Two-sided Dirac bounds for a muon bound to a uniformly charged Gd nucleus

In the continuum in three dimensions (ħ = c = 1, unit mass), the radial Dirac equations are G′ + κG/r = (1 + E − V)F and F′ − κF/r = (1 − E + V)G, with V = −0.467(3 − r²/12.25)/7 for r < 3.5 and −0.467/r beyond. This models a fixed nucleus with Z = 64, with rounded parameters and no other forces, and mc² is taken as 105.7 MeV. Bound the lowest level above −1 for κ = −3 (3d5/2) and κ = 2 (3d3/2). Errors are relative to the binding energy 1 − E.

Bounds are rounded outwards (lower ones down, upper ones up). Errors come from the printed numbers.

Eliminating F shows that Q = ∫[(G′ + κG/r)²/(1 + E − V) + (1 − E + V)G²] dr vanishes on an eigenfunction. Its denominator is positive for E > −1, as V ≤ 0. Completing the square with any guess y(r) for −F/G gives Q ≥ ∫(1 + y²)(L − E)G² dr, where L = V + (1 − y² + y′ − 2κy/r)/(1 + y²). So E ≥ inf L. Since Q falls as E rises, any G with Q < 0 at a trial energy under 1 puts a level below it (Talman's minimax). Averages are taken in G². From a simple start, and with coefficients from convex optimization, each step adds the term that does best and can be rounded and proved close to its optimum in interval arithmetic, with near ties going to the shorter formula. A few of the others, picked by rank, are compared with it, using unrounded and uncertified optima. The tables give L at a few radii, the lower bound's error, and the time to round and prove it. Errors are measured from the middle of a validated node count's interval.

Take κ = −3 (3d5/2). As V ≥ −0.467/r, E ≥ √(1 − (0.467/3)²) ≥ 0.9878096 (0.012%).
1. With y = 0.0783107, y′ + 6y/r = 0.4698642/r and L ≥ 0.9878096, tightest at r = ∞.
A node count gives 0.987811095 < E < 0.987811096.
step | L(7) | L(14) | L(21) | L(31) | L(50) | error | time
1 | 0.9878097 | 0.9878096 | 0.9878096 | 0.9878096 | 0.9878096 | 0.012% | 30 ms
G = r³ e^(−0.16r) has ⟨V⟩ ≈ −0.024905119 and ⟨0.16²/(1.9878144 − V)⟩ ≈ 0.012719493, whose sum is below −0.0121856, so E ≤ 0.9878144 (0.027%). G = r^2.96 e^(−0.155r) has ⟨V⟩ ≈ −0.0244528738 and ⟨(0.04/r + 0.155)²/(1.9878113 − V)⟩ ≈ 0.0122641548, whose sum is below −0.0121887, so E ≤ 0.9878113 (0.0017%). The Schrödinger equation gives about 0.9878852, rest mass included, which these bounds exclude even without the node count.

Take κ = 2 (3d3/2).
1. With y = −2.285/r + 0.07, y′ − 4y/r = 11.425/r² − 0.28/r and L ≥ 0.98723, tightest at r ≈ 17.
2. Adding 1/(1 + r) removes 96% of the error. That gain would be 101% as large with r/(25 + r²) (which couldn't be rounded and proved close to its optimum). With y = −1.66/r + 0.07883 − 0.8498/(1 + r), y′ − 4y/r = 8.3/r² − 0.31532/r + 0.8498(4 + 5r)/(r(1 + r)²) and L ≥ 0.987646, tightest at r ≈ 3.5 and 18.
3. Adding r/(4 + r²) removes 73% of the error. That gain would be 98% as large with 1/(2 + r). With y = −1.657/r + 0.0788 − 0.74/(1 + r) − 0.10922r/(4 + r²), y′ − 4y/r = 8.285/r² − 0.3152/r + 0.74(4 + 5r)/(r(1 + r)²) + 0.10922(12 + 5r²)/(4 + r²)² and L ≥ 0.9876571, tightest at r ≈ 7.3 and 27.
A node count gives 0.987661119 < E < 0.987661121.
step | L(7) | L(13) | L(21) | L(30) | L(50) | error | time
1 | 0.99113 | 0.98751 | 0.98731 | 0.98772 | 0.98845 | 3.5% | 80 ms
2 | 0.987828 | 0.987656 | 0.987648 | 0.987654 | 0.987658 | 0.12% | 0.2 s
3 | 0.9876575 | 0.9876577 | 0.9876572 | 0.9876572 | 0.9876573 | 0.033% | 0.5 s
G = r³ e^(−0.16r) has ⟨V⟩ ≈ −0.024905119 and ⟨(5/r − 0.16)²/(1.9876634 − V)⟩ ≈ 0.012568428, whose sum is below −0.0123366, so E ≤ 0.9876634 (0.018%). G = r^2.92 e^(−0.156r) has ⟨V⟩ ≈ −0.0249474256 and ⟨(4.92/r − 0.156)²/(1.9876613 − V)⟩ ≈ 0.0126086992, whose sum is below −0.0123387, so E ≤ 0.9876613 (0.0015%).

Without the node counts, the best bounds above put E(2) − E(−3) between −0.01630 and −0.01567 MeV, which fixes the sign of this spin–orbit splitting.